Testing twelve moments of four fermion modes

The c are fermion operators, and n = c†c. Does any state have these means?
  (a) ⟨n₂⟩ = 0.32, ⟨n₃⟩ = 0.68, ⟨n₁n₂⟩ = 0.16, ⟨n₁n₃⟩ = 0.24, ⟨n₁n₄⟩ = 0.3, ⟨n₂n₃⟩ = 0, ⟨n₃n₄⟩ = 0.44, ⟨c†₂c₃⟩ = −0.44, ⟨n₁c†₂c₃⟩ = 0.08, ⟨n₁c†₃c₄⟩ = 0, ⟨n₂c†₁c₃⟩ = 0, ⟨c†₁c†₃c₄c₂⟩ = 0.12
  (b) ⟨n₂⟩ = 0.5, ⟨n₃⟩ = 0.9, ⟨n₁n₂⟩ = 0, ⟨n₁n₃⟩ = 0, ⟨n₁n₄⟩ = 0.1, ⟨n₂n₃⟩ = 0.4, ⟨n₃n₄⟩ = 0.6, ⟨c†₂c₃⟩ = −0.3, ⟨n₁c†₂c₃⟩ = −0.1, ⟨n₁c†₃c₄⟩ = 0.5, ⟨n₂c†₁c₃⟩ = −0.1, ⟨c†₁c†₃c₄c₂⟩ = −0.1
  (c) ⟨n₂⟩ = 0.24, ⟨n₃⟩ = 0.76, ⟨n₁n₂⟩ = 0.06, ⟨n₁n₃⟩ = 0.46, ⟨n₁n₄⟩ = 0.44, ⟨n₂n₃⟩ = 0.04, ⟨n₃n₄⟩ = 0.16, ⟨c†₂c₃⟩ = −0.24, ⟨n₁c†₂c₃⟩ = −0.06, ⟨n₁c†₃c₄⟩ = −0.02, ⟨n₂c†₁c₃⟩ = 0.32, ⟨c†₁c†₃c₄c₂⟩ = 0.22
  (d) ⟨n₂⟩ = 0.35, ⟨n₃⟩ = 0.45, ⟨n₁n₂⟩ = 0.1, ⟨n₁n₃⟩ = 0.05, ⟨n₁n₄⟩ = 0.25, ⟨n₂n₃⟩ = 0.25, ⟨n₃n₄⟩ = 0.35, ⟨c†₂c₃⟩ = −0.4, ⟨n₁c†₂c₃⟩ = −0.4, ⟨n₁c†₃c₄⟩ = −0.35, ⟨n₂c†₁c₃⟩ = −0.2, ⟨c†₁c†₃c₄c₂⟩ = 0.1

(a) For A = x₁·c†₂c₃c₁ + x₂·n₂c₄ + x₃·n₃c₁ + x₄·c†₃c₄c₁ with real x, every state has ⟨A†A + AA†⟩ = xᵀMx ≥ 0 (the T2 condition). Here Mᵢⱼ is the real part of ⟨Oᵢ†Oⱼ + OⱼOᵢ†⟩, for the operators O in A. The given means are real, so the adjoint of each operator has the same mean:
  M₁₁ = ⟨n₂⟩ − ⟨n₁n₂⟩ + ⟨n₁n₃⟩ − ⟨n₂n₃⟩; M₁₂ = −⟨c†₁c†₃c₄c₂⟩; M₁₃ = ⟨c†₂c₃⟩ − ⟨n₁c†₂c₃⟩; M₁₄ = 0
  M₂₂ = ⟨n₂⟩; M₂₃ = 0; M₂₄ = −⟨n₂c†₁c₃⟩
  M₃₃ = ⟨n₃⟩; M₃₄ = ⟨n₁c†₃c₄⟩
  M₄₄ = ⟨n₃⟩ − ⟨n₁n₃⟩ + ⟨n₁n₄⟩ − ⟨n₃n₄⟩
With the given numbers, M = [[0.4, −0.12, −0.52, 0], [−0.12, 0.32, 0, 0], [−0.52, 0, 0.68, 0], [0, 0, 0, 0.3]]. No principal 2 × 2 minor is negative. Completing squares,
  50xᵀMx = 15x₄² + (1/4)(−3x₁ + 8x₂)² + (2/17)(−13x₁ + 17x₃)² − (145/68)x₁².

The squared forms are independent, so a negative coefficient makes xᵀMx negative for some x, and no state has these means. For example, A = n₂c₄ + 2n₃c₁ + 3c†₂c₃c₁ demands 10⟨n₂⟩ + 4⟨n₃⟩ + 12⟨c†₂c₃⟩ − 9⟨n₁n₂⟩ + 9⟨n₁n₃⟩ − 9⟨n₂n₃⟩ − 12⟨n₁c†₂c₃⟩ − 6⟨c†₁c†₃c₄c₂⟩ ≥ 0, but 10·0.32 + 4·0.68 + 12·(−0.44) − 9·0.16 + 9·0.24 − 12·0.08 − 6·0.12 = −0.32.

(b) With the given numbers, M = [[0.1, 0.1, −0.2, 0], [0.1, 0.5, 0, 0.1], [−0.2, 0, 0.9, 0.5], [0, 0.1, 0.5, 0.4]]. Completing squares,
  10xᵀMx = (x₁ + x₂ − 2x₃)² + (1/4)(4x₂ + 2x₃ + x₄)² + (3/20)(6x₃ + 5x₄)² − (7/5)x₃².

No state has these means: A = n₃c₁ + 2c†₂c₃c₁ − c†₃c₄c₁ demands 4⟨n₂⟩ + 2⟨n₃⟩ + 4⟨c†₂c₃⟩ − 4⟨n₁n₂⟩ + 3⟨n₁n₃⟩ + ⟨n₁n₄⟩ − 4⟨n₂n₃⟩ − ⟨n₃n₄⟩ − 4⟨n₁c†₂c₃⟩ − 2⟨n₁c†₃c₄⟩ ≥ 0, but 4·0.5 + 2·0.9 + 4·(−0.3) + 0.1 − 4·0.4 − 0.6 − 4·(−0.1) − 2·0.5 = −0.1.

(c) With the given numbers, M = [[0.6, −0.22, −0.18, 0], [−0.22, 0.24, 0, −0.32], [−0.18, 0, 0.76, −0.02], [0, −0.32, −0.02, 0.58]]. Completing squares,
  50xᵀMx = (1/12)(−11x₁ + 12x₂ − 16x₄)² + (1/69)(−44x₁ − 3x₃ + 23x₄)² + (1/20033)(−251x₁ + 871x₃)² − (39321/3484)x₁².

No state has these means: A = 2n₂c₄ + c†₂c₃c₁ + c†₃c₄c₁ demands 5⟨n₂⟩ + ⟨n₃⟩ − ⟨n₁n₂⟩ + ⟨n₁n₄⟩ − ⟨n₂n₃⟩ − ⟨n₃n₄⟩ − 4⟨n₂c†₁c₃⟩ − 4⟨c†₁c†₃c₄c₂⟩ ≥ 0, but 5·0.24 + 0.76 − 0.06 + 0.44 − 0.04 − 0.16 − 4·0.32 − 4·0.22 = −0.02.

(d) With the given numbers, M = [[0.05, −0.1, 0, 0], [−0.1, 0.35, 0, 0.2], [0, 0, 0.45, −0.35], [0, 0.2, −0.35, 0.3]]. Completing squares,
  20xᵀMx = (x₁ − 2x₂)² + (1/3)(3x₂ + 4x₄)² + (1/6)(−21x₃ + 2x₄)² − (129/2)x₃².

No state has these means: A = n₂c₄ − n₃c₁ + c†₂c₃c₁ − c†₃c₄c₁ demands 2⟨n₂⟩ + 2⟨n₃⟩ − 2⟨c†₂c₃⟩ − ⟨n₁n₂⟩ + ⟨n₁n₄⟩ − ⟨n₂n₃⟩ − ⟨n₃n₄⟩ + 2⟨n₁c†₂c₃⟩ + 2⟨n₁c†₃c₄⟩ + 2⟨n₂c†₁c₃⟩ − 2⟨c†₁c†₃c₄c₂⟩ ≥ 0, but 2·0.35 + 2·0.45 − 2·(−0.4) − 0.1 + 0.25 − 0.25 − 0.35 + 2·(−0.4) + 2·(−0.35) + 2·(−0.2) − 2·0.1 = −0.15.